Casimir bounds for Ni₈Cu₂ as a 10-site fragment of the body-centred cubic lattice

Sites 1, 7 are Cu²⁺ (s = 1/2); sites 2…6, 8, 9, 10 are Ni²⁺ (s = 1). H = Σ J Sᵢ·Sⱼ over 14 bonds (model values, cm⁻¹):
J = 40 on 1–2, 1–3, 1–4, 1–5, 2–7, 3–7, 4–7, 5–7, 7–9, 7–10
J = 12 on 2–6, 5–8, 6–9, 8–10
Bound E₀, the lowest of its 26,244 energies, by splitting H into solvable pieces.

Bounds, including those in the coupled state's steps, are rounded outwards (lower ones down, upper ones up). Gaps, the slack and its shares come from the printed numbers.

If H is a sum of pieces, E₀ is at least the sum of their lowest eigenvalues. S(A) sums the spins on the sites A, so S(A)² = Σ s(s+1) + 2Σ Sᵢ·Sⱼ. Two such spins of sizes a and b, coupled to c (written a ⊗ b → c), have S(A)·S(B) = [c(c+1) − a(a+1) − b(b+1)]/2. Images are under the 4 symmetries generated by (2 5)(6 8)(9 10) and (3 4).

Minimizing each bond, E₀ ≥ −10×40×(1/2)×(1 + 1) − 4×12×1×(1 + 1) = −496. That would need S₇·S(2,3,4,5,9,10) = −6×1 = −6, below its minimum −3.5.

A star is a site with some of its neighbours. A linear program shares the couplings among stars:
  40 S₇·S(2,3,4,5,9,10) ≥ −40×(1/2)×(6 + 1) = −140
  40 S₁·S(2,3,4,5) ≥ −40×(1/2)×(4 + 1) = −100
  12 S₆·S(2,9) ≥ −12×1×(2 + 1) = −36; likewise S₈·S(5,10)
So E₀ ≥ −140 − 100 − 2×36 = −312. Bicliques such as S(1,7)·S(2,3,4,5) gain nothing.

Any state's mean energy bounds E₀ from above. A collinear state with 2, 3, 4, 5, 9, 10 down satisfies every bond and gives −10×20 − 4×12 = −248. In a coupled state Sᵢ acts as gᵢS(A) (projection theorem), with g = 1 at first. Joining A to B adds the energy K times the product S(A)·S(B), where K = Σ J gᵢgⱼ over the bonds between them:
  Align S(2,3,4,5) to 4: g = 1/4.
  Align S(7,8) to 3/2: g = 1/3 for s = 1/2 and 2/3 for s = 1.
  S₁ with S(2,3,4,5), 1/2 ⊗ 4 → 7/2: product (15.75 − 0.75 − 20)/2 = −2.5, K = 4×40×(1/4) = 40, energy −100; g scales by (0.75 − 2.5)/15.75 = −1/9 and 10/9.
  S(1…5) with S₉, 7/2 ⊗ 1 → 9/2: product (24.75 − 15.75 − 2)/2 = 3.5, K = 0, energy 0; g scales by (15.75 + 3.5)/24.75 = 7/9 and 2/9.
  S(1…5,9) with S₆, 9/2 ⊗ 1 → 7/2: product (15.75 − 24.75 − 2)/2 = −5.5, K = 12×(35/162) + 12×(2/9) = 142/27, energy −781/27; g scales by (24.75 − 5.5)/15.75 = 11/9 and −2/9.
  S(1…6,9) with S₁₀, 7/2 ⊗ 1 → 9/2: product (24.75 − 15.75 − 2)/2 = 3.5, K = 0, energy 0; g scales by (15.75 + 3.5)/24.75 = 7/9 and 2/9.
  S(1…6,9,10) with S(7,8), 9/2 ⊗ 3/2 → 3: product (12 − 24.75 − 3.75)/2 = −8.25, K = 4×40×(2695/13122)×(1/3) + 12×(2695/13122)×(2/3) + 40×(154/729)×(1/3) + 40×(2/9)×(1/3) + 12×(2/9)×(2/3) > 20.154, energy < −166.27.
So E₀ ≤ −100 − 781/27 − 166.27 < −295.19, with S = 3.

method | certified E₀ | relative gap to −302.41
14 bonds | ≥ −496.00 | 64%
+ 82 stars | ≥ −312.00 | 3.2%
+ 13 bicliques | ≥ −312.00 | 3.2%
+ mixtures of S(A)², S(B)², S(A)·S(B) (0.5 s) | ≥ −312.00 | 3.2%
SDP, ⟨O†O⟩ ≥ 0 for O linear in the spins (22 moments, <0.1 s) | ≥ −585.90 | 94%
SDP, O quadratic (373 moments, 0.2 s) | ≥ −303.09 | 0.22%
collinear | ≤ −248.00 | 18%
coupled | ≤ −295.19 | 2.4%
diagonalization (blocks ≤ 1030, 0.7 s) | −302.42 to −302.41 | 0

Uncertified ⟨Sᵢ·Sⱼ⟩, averaged over images, in the ground state (coupled state in brackets): −0.604 (−0.625) on 1–2, −0.632 (−0.625) on 1–3, −1.319 (−1.159) on 2–6, −0.571 (−0.565) on 2–7, −0.583 (−0.565) on 3–7, −1.462 (−1.222) on 6–9, −0.557 (−0.596) on 7–9. The last split's slack, −302.41 + 312 = 9.59, divides among its pieces by how far their means in that state (from unrounded correlations) exceed their minima:
piece | mean | minimum | share with images
12 S₆·S(2,9) | −33.37 | −36 | 55%
40 S₇·S(2,3,4,5,9,10) | −136.8 | −140 | 33%
40 S₁·S(2,3,4,5) | −98.85 | −100 | 12%

Diagonalization finds S = 3 for the ground state. It puts other total spins, led by 4, above −282.45, so at least 19.96 cm⁻¹ higher.